A particle in a convex hexagon

The vertices are A(2, 0), B(6, 0), C(10, 4), D(9, 6), E(2, 6) and F(0, 1). Bound the lowest eigenvalue λ of the continuum −∇² with hard walls.

Bounds are rounded outwards (lower ones down, upper ones up), and mean energies are rounded up. Gaps and errors come from the printed bounds.

Each side has a linear function d that vanishes on it, and a point's distance from it is d/|∇d|.

side | function | length | value at (5, 3) | length/distance
AB | d₁ = y | 4 | 3 | 4/3
BC | d₂ = y + 6 − x | 4√2 | 4 | 2
CD | d₃ = 24 − 2x − y | √5 | 11 | 5/11
DE | d₄ = 6 − y | 7 | 3 | 7/3
EF | d₅ = 5x + 2 − 2y | √29 | 21 | 29/21
FA | d₆ = x + 2y − 2 | √5 | 9 | 5/9

The area is S = 45, the perimeter P = 26.514, and the last column adds up to Q = 8.0577. As d₁ + d₄ = 6, the inradius is R ≤ 6/(1 + 1) ≤ 3.000. With j = 2.4048255… the first zero of J₀, the classical inequalities for convex regions give:

name | inequality | bound
Hersch | λ ≥ (π/2R)² | 0.2741
Makai | λ ≥ (πP/4S)² | 0.2141
Faber–Krahn | λ ≥ πj²/S | 0.4037
Pólya–Szegő | λ ≤ j²Q/2S | 0.5178
Pólya | λ ≤ (πP/2S)² | 0.8566

Next, |∇ψ|² = (1/10)(∂xψ + 3∂yψ)² + (1/10)(3∂xψ − ∂yψ)². The longest chords in these directions are 2×(1, 3) (between B and (8, 6)) and (5/2)×(3, −1) (between E and (19/2, 7/2)). On a chord t×v, the squared derivative along v costs at least π²/t², so λ ≥ π²(1/40 + 2/125) ≥ 0.4046.

Barta's bound is the infimum of −∇²φ/φ for a positive φ. With φ = d₁^0.3 d₂^0.65 d₃^0.6 d₄^0.6 d₅^0.7 d₆^0.55 that ratio is

0.21/d₁² + 0.455/d₂² + 1.2/d₃² + 0.24/d₄² + 6.09/d₅² + 1.2375/d₆² − 0.39/(d₁d₂) + 0.36/(d₁d₃) + 0.36/(d₁d₄) + 0.84/(d₁d₅) − 0.66/(d₁d₆) − 0.78/(d₂d₃) + 0.78/(d₂d₄) + 6.37/(d₂d₅) − 0.715/(d₂d₆) − 0.72/(d₃d₄) + 6.72/(d₃d₅) + 2.64/(d₃d₆) − 1.68/(d₄d₅) + 1.32/(d₄d₆) − 0.77/(d₅d₆).

Exact Bernstein coefficients on 15 triangles show it to be at least 0.278. At (4.7, 2.8), where d = (2.8, 4.1, 11.8, 3.2, 19.9, 8.3), it is 0.2786. This bound is below Faber–Krahn's.

Crouzeix–Raviart elements prove λ₂ ≥ 0.935, so Temple's bound is mean − variance/(0.935 − mean). The trial states are d₁d₂d₃d₄d₅d₆ times a polynomial. The mean energy and variance below belong to the polynomial that is best for Temple, and Rayleigh's upper bound has its own.

degree | terms | mean | variance | Temple | Rayleigh | gap/Rayleigh | time
0 | 1 | 0.5256 | 0.0840 | 0.3204 | 0.5256 | 39% | 8 ms
1 | 3 | 0.5025 | 0.05671 | 0.3713 | 0.4851 | 23% | 10 ms
2 | 6 | 0.5296 | 0.0564 | 0.3904 | 0.4740 | 18% | 10 ms
4 | 15 | 0.52923 | 0.0464 | 0.4148 | 0.4671 | 11% | 20 ms
6 | 28 | 0.5304 | 0.03994 | 0.4316 | 0.4659 | 7.4% | 30 ms
8 | 45 | 0.5317 | 0.03704 | 0.4398 | 0.46544 | 5.5% | 60 ms

Lehmann–Goerisch with 691 quintic finite-element functions gives 0.4651160 ≤ λ ≤ 0.4651169. Measured from the latter, Temple's error at degree 8 is about 78 times Rayleigh's. At A, with 153.4°, ψ grows as r^1.17, but these polynomials as r².